Quantum Max Cut on a 4-regular graph with 13 vertices and 26 edges

On 13 qubits, hᵢⱼ = (1 − SWAPᵢⱼ)/2 projects on a singlet. Bound the top eigenvalue λ of Σ hᵢⱼ over the 26 edges 1–2, 1–3, 1–7, 1–8, 2–3, 2–9, 2–11, 3–4, 3–5, 4–5, 4–10, 4–12, 5–6, 5–13, 6–7, 6–9, 6–13, 7–8, 7–12, 8–9, 8–10, 9–10, 10–11, 11–12, 11–13, 12–13.

Bounds are rounded outwards (lower ones down, upper ones up). Percentages come from the printed bounds, and the share of λ that the matching achieves is rounded down.

Any state's score bounds λ from below. A maximum cut, {1,4,5,7,9,11,13} | {2,3,6,8,10,12}, misses 1–7, 2–3, 4–5, 5–13, 8–10, 11–13, and scores 20/2 as a product state. Singlets on the matching 1–8, 2–11, 4–12, 5–13, 6–7, 9–10 leave 1/4 on the other edges, and score 6 + 20/4 = 11.

From above, a star of d edges has Σh ≤ (d+1)/2, so the positive parts of 2⟨h⟩ − 1 form a fractional matching. Its dual, yᵢ + yⱼ ≥ 1 with y = 1/2 on every vertex, gives λ ≤ (26 + 6.5)/2 = 16.25.

Squares of Hermitian operators are nonnegative, and expand by h² = h and {hᵢⱼ, hᵢₖ} = (hᵢⱼ + hᵢₖ − hⱼₖ)/2. Images are under (1 5)(2 4)(6 7)(8 13)(9 12)(10 11).
  (3 − 2(h₂,₉ + h₂,₁₁))² = 9 − 6(h₂,₉ + h₂,₁₁) − 2h₉,₁₁, weight 13, 2 images
  (3 − 2(h₆,₇ + h₆,₉))² = 9 − 6(h₆,₇ + h₆,₉) − 2h₇,₉, weight 20, 2 images
  (5 − 3h₂,₉ − 2(h₆,₉ + h₈,₉) − h₉,₁₀)² = 25 − 13.5h₂,₉ − 10(h₆,₉ + h₈,₉) − 5.5h₉,₁₀ − 3(h₂,₆ + h₂,₈) − 1.5h₂,₁₀ − 2h₆,₈ − (h₆,₁₀ + h₈,₁₀), weight 12, 2 images
  (5 − 3h₂,₁₁ − 2(h₁₀,₁₁ + h₁₁,₁₃) − h₁₁,₁₂)² = 25 − 13.5h₂,₁₁ − 10(h₁₀,₁₁ + h₁₁,₁₃) − 5.5h₁₁,₁₂ − 3(h₂,₁₀ + h₂,₁₃) − 1.5h₂,₁₂ − (h₁₀,₁₂ + h₁₂,₁₃) − 2h₁₀,₁₃, weight 12, 2 images
  (3 − 2(h₁,₂ + h₁,₃ + h₂,₃))² = 9 − 6(h₁,₂ + h₁,₃ + h₂,₃), weight 40, 2 images
  (3 − 2(h₁,₇ + h₁,₈ + h₇,₈))² = 9 − 6(h₁,₇ + h₁,₈ + h₇,₈), weight 40, 2 images
  (3 − 2(h₈,₉ + h₈,₁₀ + h₉,₁₀))² = 9 − 6(h₈,₉ + h₈,₁₀ + h₉,₁₀), weight 18, 2 images
The weighted sum is ≥ 0, with constant 2×13×9 + 2×20×9 + 2×12×25 + 2×12×25 + 2×40×9 + 2×40×9 + 2×18×9 = 3558. Dropping non-edges, each coefficient of −h should reach 240:
  1–2, 4–5: 40×6 = 240
  1–3, 3–5: 40×6 = 240
  1–7, 5–6: 40×6 = 240
  1–8, 5–13: 40×6 = 240
  2–3, 3–4: 40×6 = 240
  2–9, 4–12: 13×6 + 12×13.5 = 240
  2–11, 4–10: 13×6 + 12×13.5 = 240
  6–7: 2×20×6 = 240
  6–9, 7–12: 20×6 + 12×10 = 240
  6–13, 7–8: 40×6 = 240
  8–9, 12–13: 12×10 + 12×1 + 18×6 = 240
  8–10, 11–13: 12×1 + 12×10 + 18×6 = 240
  9–10, 11–12: 2×12×5.5 + 18×6 = 240
  10–11: 2×12×10 = 240
So λ ≤ 3558/240 = 14.825.

Diagonalization certifies 13.1588 ≤ λ ≤ 13.1589. Measured from the lower end, the stars are 23% off and these squares 13%. At level k of a hierarchy, a semidefinite program finds the best sum of squares of degree-k polynomials in Paulis or swaps:
  Pauli level 1 (42 moments): λ ≤ 18.0749, 37% off
  swap level 1 (1137 moments, 0.7 s): λ ≤ 13.8558, 5.3% off
  Pauli level 2 (1137 moments, 1 s): λ ≤ 13.5761, 3.2% off

Uncertified ⟨h⟩ at swap level 1 (in brackets, the top eigenstate), for one edge of each symmetry class: 0.45 (0.50) on 1–2, 0.63 (0.59) on 1–3, 0.35 (0.23) on 1–7, 0.63 (0.71) on 1–8, 0.39 (0.26) on 2–3, 0.63 (0.68) on 2–9, 0.66 (0.62) on 2–11, 0.68 (0.77) on 6–7, 0.61 (0.55) on 6–9, 0.50 (0.45) on 6–13, 0.54 (0.50) on 8–9, 0.44 (0.22) on 8–10, 0.45 (0.55) on 9–10, 0.62 (0.71) on 10–11. The relaxation puts 24.362 on the 78 pairs within {1…13}, where a total spin ≥ 1/2 allows (13 − 1)(13 + 3)/8 = 24. That constraint alone gives 13.7077, closing 21% of the gap.

By the printed squares alone, the matching achieves 11/14.825 ≥ 74.1% of λ.